The transverse-field Ising model on a ring of 4 linked triangles, at Γ = 3

With Pauli matrices on 12 sites, H = C − Γ Σ Xᵢ and C = Σ J ZᵢZⱼ over 16 bonds:
J = 2 on 5–6, 7–8
J = 1 on 1–3, 1–12, 4–5, 4–6, 6–7, 7–9, 8–9, 10–12
J = −1 on 1–2, 2–3, 3–4, 9–10, 10–11, 11–12
Bound the lowest energy E₀.

Bounds are rounded outwards (lower ones down, upper ones up), and the values g(b) are rounded down before they are summed. Errors come from the printed bounds.

C is least, −10, in 36 configurations, such as {1,6,8,9,10} down, which frustrates 1–2, 4–5, 8–9, 10–11. So −10 − 12×3 = −46 ≤ E₀ ≤ −36, the energy with every X = 1. Give each site half of its bonds' energy, of size at most ½Σ|J|. Xᵢ anticommutes with that, so E₀ ≥ −2×√(3² + 1²) − 8×√(3² + 1.5²) − 2×√(3² + 2²) ≥ −40.369.

No off-diagonal element is positive, so E₀ ≥ min Hψ/ψ over configurations, for any ψ > 0 (Barta). Take ψ = r^(C/2) with r = 0.861. If flipping site i raises C by 2bᵢ, then Hψ/ψ = Σ g(bᵢ) with g(b) = −b/2 − 3×0.861ᵇ, which is at least −3.649 at b = 4, −3.415 at 3, −3.224 at 2, −3.083 at 1, −3 at 0, −2.985 at −1, −3.047 at −2, −3.201 at −3, −3.459 at −4. The worst configuration at each value of C:
C | configurations | down spins of the worst | Hψ/ψ
−10 | 36 | {1,6,8,9,10} | 2g(4) + 2g(3) + 6g(1) + 2g(0) ≥ −38.626
−8 | 180 | {1,5,7,10} | g(4) + 3g(3) + g(2) + 3g(1) + 2g(0) + 2g(−1) ≥ −38.337
−6 | 394 | {1,2,4,5,7,10} | 2g(4) + 2g(3) + 2g(1) + 2g(0) + 4g(−1) ≥ −38.234
−4 | 548 | {1,3,6,8,9,10} | 2g(4) + g(3) + 4g(1) + g(0) + 2g(−1) + g(−2) + g(−3) ≥ −38.263
−2 | 648 | {2,3,4,5,7,9,11} | g(4) + 2g(3) + g(2) + 2g(1) + g(0) + 2g(−1) + g(−2) + 2g(−3) ≥ −38.288
0 | 680 | {1,5,10} | 3g(3) + 2g(1) + 3g(0) + g(−1) + 2g(−3) + g(−4) ≥ −38.257
2 | 558 | {2,4,5,7,11} | 2g(4) + 3g(1) + 2g(−1) + 2g(−2) + 3g(−3) ≥ −38.214
4 | 424 | {2,4,5,7,9,11} | g(4) + g(3) + g(2) + g(1) + 2g(−1) + 2g(−2) + 4g(−3) ≥ −38.239
6 | 324 | {1,10} | 2g(3) + g(1) + 2g(0) + 2g(−1) + 3g(−3) + 2g(−4) ≥ −38.404
8 | 164 | {1,2,4…9} | g(3) + g(2) + g(1) + g(0) + 2g(−1) + 4g(−3) + 2g(−4) ≥ −38.414
10 | 70 | {1,3} | g(2) + 2g(1) + 2g(−1) + g(−2) + 4g(−3) + 2g(−4) ≥ −38.129
12 | 52 | {1,3,10} | g(3) + g(0) + 2g(−1) + g(−2) + 5g(−3) + 2g(−4) ≥ −38.355
14 | 16 | {2,4…9} | g(2) + 2g(−1) + g(−2) + 6g(−3) + 2g(−4) ≥ −38.365
18 | 2 | {2,4…9,11} | 2g(−2) + 8g(−3) + 2g(−4) ≥ −38.62
So Barta's bound is E₀ ≥ −38.626.

The eigenvector certifies −37.61214 ≤ E₀ ≤ −37.61213. It has mean X ≈ 0.96, and weight ≈ 0.037 on the 36 minima of C. Optimized Barta and Rayleigh bounds, with sizes counted after symmetry, and errors from that upper end relative to the 1.61213 that it gains below −36:
  log ψ ∝ C (1 parameter): −38.623 (63%) and −37.598 (0.88%)
  a weight per bond (9 parameters, 0.1 s): −38.196 (36%) and −37.6036 (0.53%)
  + ZᵢZⱼ at distance 2 (17 parameters, 0.4 s): −37.739 (7.9%) and −37.61182 (0.019%)
  + all ZᵢZⱼ (36 parameters, 0.5 s): −37.666 (3.3%) and −37.61207 (<0.01%)
  + any function of each bᵢ (40 parameters, 1 s): −37.629 (1.0%) and −37.61212 (<0.01%)
Minimizing ⟨H⟩ subject only to ⟨O†O⟩ ≥ 0 needs no enumeration. It gives −37.650 (2.3%; 114 moments) with O spanned by 1 and single Paulis, −37.650 (2.3%; 244 moments) with bond ZZ too and −37.61220 (<0.01%; 1592 moments, 2 s) with all bond strings.

The two simple lower bounds at other fields, each retuned, with wC shared out among the sites and the rest bounded by C's minimum:
Γ | w | anticommutation ≥ | r | Barta ≥ | E₀ ≤
0.25 | 0.1 | −12.52 | 0.486 | −11.32 | −10.73
1 | 0.45 | −20.04 | 0.703 | −17.41 | −15.93
10 | 1 | −121.40 | 0.9526 | −120.92 | −120.52